Three-index conditions on a few orbitals: cyclic CH₄N₂ with C–N at 1.9 Å, (8e, 8o)

The model geometry is C2, with these bond lengths in Å: each C–N 1.43; N1–N2 1.46; C–H1, C–H2 1.09; N1–H3, N2–H4 1.02. Angles: H1–C–N1 115°, H2–C–N1 120°, H3–N1–C 110°. Dihedrals: N2–C–N1–H3 −97°, H1–C–N1–N2 about −112°, H2–C–N1–N2 about 104°. From there C–N1 and C–N2 are set to 1.9 Å, with the other exactly given coordinates fixed. H is the Coulomb Hamiltonian of 8 electrons in the 8 natural orbitals of a ¹A CASSCF/cc-pVDZ solution, with 8 inner orbitals (5 a, 3 b) kept full. This finite model is defined by its integrals in double precision, and its lower bounds say nothing about the continuum.

Orbitals (C2 labels; main atomic weights):
1 (a): σ(C–H); C 2s 48%, H1/H2 1s 42%
2 (b): σ(C–H); C 2p 55%, H1/H2 1s 44%
3 (a): σ(C–N); N 2p 63%, C 2p 28%
4 (b): σ(C–N); C 2p 53%, N 2p 45%
5 (b): σ*(C–N); N 2p 51%, C 2p 46%
6 (a): σ*(C–N); C 2p 40%, N 2p 35%
7 (a): σ*(C–H); H1/H2 1s 54%, C 2s 24%
8 (b): σ*(C–H); H1/H2 1s 55%, C 2p 39%

The determinant Φ with occupations |22220000⟩ lies at −148.8722 hartree. E is H's lowest singlet eigenvalue, in millihartree (mEh) from there, and −E will be called the correlation energy. On which orbitals must T1 and T2′ be imposed to mend the DQG lower bound?

Energy bounds are rounded outwards (lower ones down, upper ones up). The gaps and percentages that follow come from the printed numbers.

⟨H⟩ is linear in the one- and two-electron density matrices (the moments), so its minimum under conditions that every state obeys is a lower bound, here certified in interval arithmetic. The minimizing moments are called the optimum. With annihilators a, occupations n = a†a and their total N, ⟨B†B⟩ ≥ 0 for any linear combination B of monomials aa (D), a†a† (Q) or a†a (G). For aaa (T1) or a†aa (T2), the three-electron terms cancel in ⟨B†B + BB†⟩ ≥ 0. T2′ is ⟨B†B + CC†⟩ ≥ 0, where C is of type a†aa and B adds single annihilators to it. The moments are spin-invariant, and obey the sum rules ⟨X(N − 8)⟩ = ⟨XS_z⟩ = 0 for X = 1 or a†a.

Full CI (900 ¹A functions) gives a state Ψ with the leading weights |22220000⟩ 0.863, |22111100⟩ 0.044, |22202000⟩ 0.041, |22020200⟩ 0.012, |22200200⟩ 0.0063, |11220011⟩ 0.0053 and occupations 1.980, 1.976, 1.911, 1.846, 0.150, 0.095, 0.021, 0.020. Ψ proves E ≤ −145.199 and is numerically exact, so a lower bound's gap to that is its own slack. DQG gives E ≥ −165.8 in 0.7 s, a gap of 20.601 mEh, or 14% of the correlation energy.

Restricted to k orbitals, T1 and T2′ are matrices with one row for each operator, or k(2k² − k + 1) spin-adapted rows. The DQG optimum, with (uncertified) occupations 1.970, 1.971, 1.904, 1.832, 0.163, 0.104, 0.029, 0.027, violates them by over 10⁻⁵ on 5 of the 28 pairs, 45 of the 56 triples and 70 of the 70 quadruples of orbitals. An eigenvalue is the least value of a condition's mean square over B with coefficients of norm 1. Each line below adds the conditions on one of the most violated sets to DQG, or on all sets of a size at once, as separate matrices.
orbitals | rows | lowest eigenvalue | E ≥ | DQG gap closed
{1,8} | 14 | −0.0057 | −165.6 | 1.0%
{2,6} | 14 | −0.0039 | −165.8 | 0%
{1,3,8} | 48 | −0.0065 | −165.5 | 1.5%
{3,5,6} | 48 | −0.0063 | −165.5 | 1.5%
{4,5,6} | 48 | −0.0062 | −165.6 | 1.0%
{3,4,5,6} | 116 | −0.014 | −163.99 | 8.8%
{1,3,6,7} | 116 | −0.013 | −163.79 | 9.8%
{4,5,6,7} | 116 | −0.0080 | −165.3 | 2.4%
{1,3,4,5} | 116 | −0.0076 | −165.17 | 3.1%
all pairs | 392 | – | −165.5 | 1.5%
all triples | 2688 | – | −163.59 | 11%
all quadruples | 8120 | – | −159.32 | 31%

Now grow the best of those quadruples, 1 [σ(C–H)], 3 [σ(C–N)], 6 [σ*(C–N)] and 7 [σ*(C–H)], by adding each time the orbital that exposes the lowest eigenvalue. The DQG optimum violates T1 on the set. Take B₁ = a₇↓a₃↑a₁↑ and B₂ = a₇↑a₃↓a₁↑ (braces are anticommutators).
rounded mean of | Ψ | DQG
{B₁†, B₁} = n₁↑n₃↑n₇↓ + (1−n₁↑)(1−n₃↑)(1−n₇↓) = 1 − n₁↑ − n₃↑ − n₇↓ + n₁↑n₃↑ + n₁↑n₇↓ + n₃↑n₇↓ | 0.0053 | 0.0033
{B₂†, B₂} = n₁↑n₃↓n₇↑ + (1−n₁↑)(1−n₃↓)(1−n₇↑) | 0.0042 | 0.0006
{B₁†, B₂} = [n₁↑ + (1−n₁↑)]a†₃↑a†₇↓a₇↑a₃↓ = a†₃↑a†₇↓a₇↑a₃↓ | 0.0000 | 0.0019
In the last column the cross term's size exceeds the Cauchy–Schwarz limit √(0.0033×0.0006) = 0.0014. For B = B₁ − 2B₂, ⟨B†B + BB†⟩ = 0.0033 + 4×0.0006 − 4×0.0019 = −0.0019, against 0.0221 in Ψ.
The DQG optimum violates T2′ on the set. Take B₁ = a†₇↓a₇↑a₁↑ and B₂ = a†₆↓a₇↑a₁↑.
rounded mean of | Ψ | DQG
{B₁†, B₁} = n₁↑n₇↑(1−n₇↓) + (1−n₁↑)(1−n₇↑)n₇↓ = n₇↓ + n₁↑n₇↑ − n₁↑n₇↓ − n₇↑n₇↓ | 0.0038 | 0.0017
{B₂†, B₂} = n₁↑(1−n₆↓)n₇↑ + (1−n₁↑)n₆↓(1−n₇↑) | 0.0046 | 0.0009
{B₁†, B₂} = −[n₁↑n₇↑ − (1−n₁↑)(1−n₇↑)]a†₆↓a₇↓ = (1 − n₁↑ − n₇↑)a†₆↓a₇↓ | 0.0002 | −0.0021
In the last column the cross term's size exceeds the Cauchy–Schwarz limit √(0.0017×0.0009) = 0.0012. For B = B₁ + B₂, ⟨B†B + BB†⟩ = 0.0017 + 0.0009 − 2×0.0021 = −0.0016, against 0.0088 in Ψ. With 116 rows on {1,3,6,7} (0.8 s), E ≥ −163.79: 9.8% of the DQG gap is closed.

Adding orbital 2, 4, 5 or 8 would expose an eigenvalue of −0.0070, −0.0070, −0.0064 or −0.0061, so 2 [σ(C–H)] is next. The previous optimum violates T1 on the enlarged set. Take B₁ = a₇↓a₃↑a₂↑ and B₂ = a₇↓a₂↑a₁↑.
rounded mean of | Ψ | optimum
{B₁†, B₁} = n₂↑n₃↑n₇↓ + (1−n₂↑)(1−n₃↑)(1−n₇↓) = 1 − n₂↑ − n₃↑ − n₇↓ + n₂↑n₃↑ + n₂↑n₇↓ + n₃↑n₇↓ | 0.0057 | 0.0059
{B₂†, B₂} = n₁↑n₂↑n₇↓ + (1−n₁↑)(1−n₂↑)(1−n₇↓) | 0.0021 | 0.0012
{B₁†, B₂} = −[n₂↑n₇↓ − (1−n₂↑)(1−n₇↓)]a†₃↑a₁↑ = (1 − n₂↑ − n₇↓)a†₃↑a₁↑ | −0.0013 | −0.0040
In the last column the cross term's size exceeds the Cauchy–Schwarz limit √(0.0059×0.0012) = 0.0027. For B = B₁ + 2B₂, ⟨B†B + BB†⟩ = 0.0059 + 4×0.0012 − 4×0.0040 = −0.0053, against 0.0089 in Ψ.
The previous optimum violates T2′ on the enlarged set. Take B₁ = a†₁↓a₃↑a₂↑, B₂ = a†₂↓a₃↑a₁↑ and B₃ = a†₁↓a₂↑a₁↑.
rounded mean of | Ψ | optimum
{B₁†, B₁} = (1−n₁↓)n₂↑n₃↑ + n₁↓(1−n₂↑)(1−n₃↑) = n₁↓ − n₁↓n₂↑ − n₁↓n₃↑ + n₂↑n₃↑ | 0.0058 | 0.0075
{B₂†, B₂} = n₁↑(1−n₂↓)n₃↑ + (1−n₁↑)n₂↓(1−n₃↑) | 0.0076 | 0.0044
{B₃†, B₃} = n₁↑(1−n₁↓)n₂↑ + (1−n₁↑)n₁↓(1−n₂↑) | 0.0028 | 0.0017
{B₁†, B₂} = −[n₃↑ + (1−n₃↑)]a†₂↑a†₂↓a₁↓a₁↑ = −a†₂↑a†₂↓a₁↓a₁↑ | −0.0039 | −0.0051
{B₁†, B₃} = −[(1−n₁↓)n₂↑ − n₁↓(1−n₂↑)]a†₃↑a₁↑ = (n₁↓ − n₂↑)a†₃↑a₁↑ | −0.0008 | −0.0031
{B₂†, B₃} = [n₁↑ + (1−n₁↑)]a†₁↓a†₃↑a₂↓a₂↑ = a†₁↓a†₃↑a₂↓a₂↑ | 0.0003 | −0.0009
For B = B₁ + B₂ + B₃, the last column gives ⟨B†B + BB†⟩ = 0.0075 + 0.0044 + 0.0017 − 2×0.0051 − 2×0.0031 − 2×0.0009 = −0.0046, against 0.0074 in Ψ. With 230 rows on {1,2,3,6,7} (0.8 s), E ≥ −162.24: 17% of the DQG gap is closed.

Adding orbital 4, 5 or 8 would expose an eigenvalue of −0.0068, −0.0060 or −0.0082, so 8 [σ*(C–H)] is next. The previous optimum violates T1 on the enlarged set. Take B₁ = a₇↓a₇↑a₂↑ and B₂ = a₈↓a₈↑a₂↑.
rounded mean of | Ψ | optimum
{B₁†, B₁} = n₂↑n₇↑n₇↓ + (1−n₂↑)(1−n₇↑)(1−n₇↓) = 1 − n₂↑ − n₇↑ − n₇↓ + n₂↑n₇↑ + n₂↑n₇↓ + n₇↑n₇↓ | 0.0095 | 0.0084
{B₂†, B₂} = n₂↑n₈↑n₈↓ + (1−n₂↑)(1−n₈↑)(1−n₈↓) | 0.0030 | 0.0011
{B₁†, B₂} = [n₂↑ + (1−n₂↑)]a†₇↑a†₇↓a₈↓a₈↑ = a†₇↑a†₇↓a₈↓a₈↑ | 0.0039 | 0.0058
In the last column the cross term's size exceeds the Cauchy–Schwarz limit √(0.0084×0.0011) = 0.0030. For B = B₁ − 2B₂, ⟨B†B + BB†⟩ = 0.0084 + 4×0.0011 − 4×0.0058 = −0.0104, against 0.0059 in Ψ.
The previous optimum violates T2′ on the enlarged set. Take B₁ = a†₂↓a₈↑a₇↑ and B₂ = a†₇↓a₈↑a₂↑.
rounded mean of | Ψ | optimum
{B₁†, B₁} = (1−n₂↓)n₇↑n₈↑ + n₂↓(1−n₇↑)(1−n₈↑) = n₂↓ − n₂↓n₇↑ − n₂↓n₈↑ + n₇↑n₈↑ | 0.9775 | 0.9792
{B₂†, B₂} = n₂↑(1−n₇↓)n₈↑ + (1−n₂↑)n₇↓(1−n₈↑) | 0.0031 | 0.0017
{B₁†, B₂} = −[n₈↑ + (1−n₈↑)]a†₇↑a†₇↓a₂↓a₂↑ = −a†₇↑a†₇↓a₂↓a₂↑ | 0.0417 | 0.0578
In the last column the cross term's size exceeds the Cauchy–Schwarz limit √(0.9792×0.0017) = 0.0408. For B = B₁ − 12B₂, ⟨B†B + BB†⟩ = 0.9792 + 144×0.0017 − 24×0.0578 = −0.1632, against 0.4231 in Ψ. With 402 rows on {1,2,3,6,7,8} (1.9 s), E ≥ −155.77: 49% of the DQG gap is closed.

Adding orbital 4 or 5 would expose an eigenvalue of −0.0070 or −0.0061, so 4 [σ(C–N)] is next. With 644 rows on {1,2,3,4,6,7,8} (3.6 s), E ≥ −153.55: 59% of the DQG gap is closed.

Orbital 5 [σ*(C–N)] comes last. With 968 rows on {1,2,3,4,5,6,7,8} (9.6 s), E ≥ −145.973: 96% of the DQG gap is closed, and 0.774 mEh (0.53% of the correlation energy) is left.

So 6 of the 8 orbitals, with 42% of the rows, bring 51% of what all 8 gain.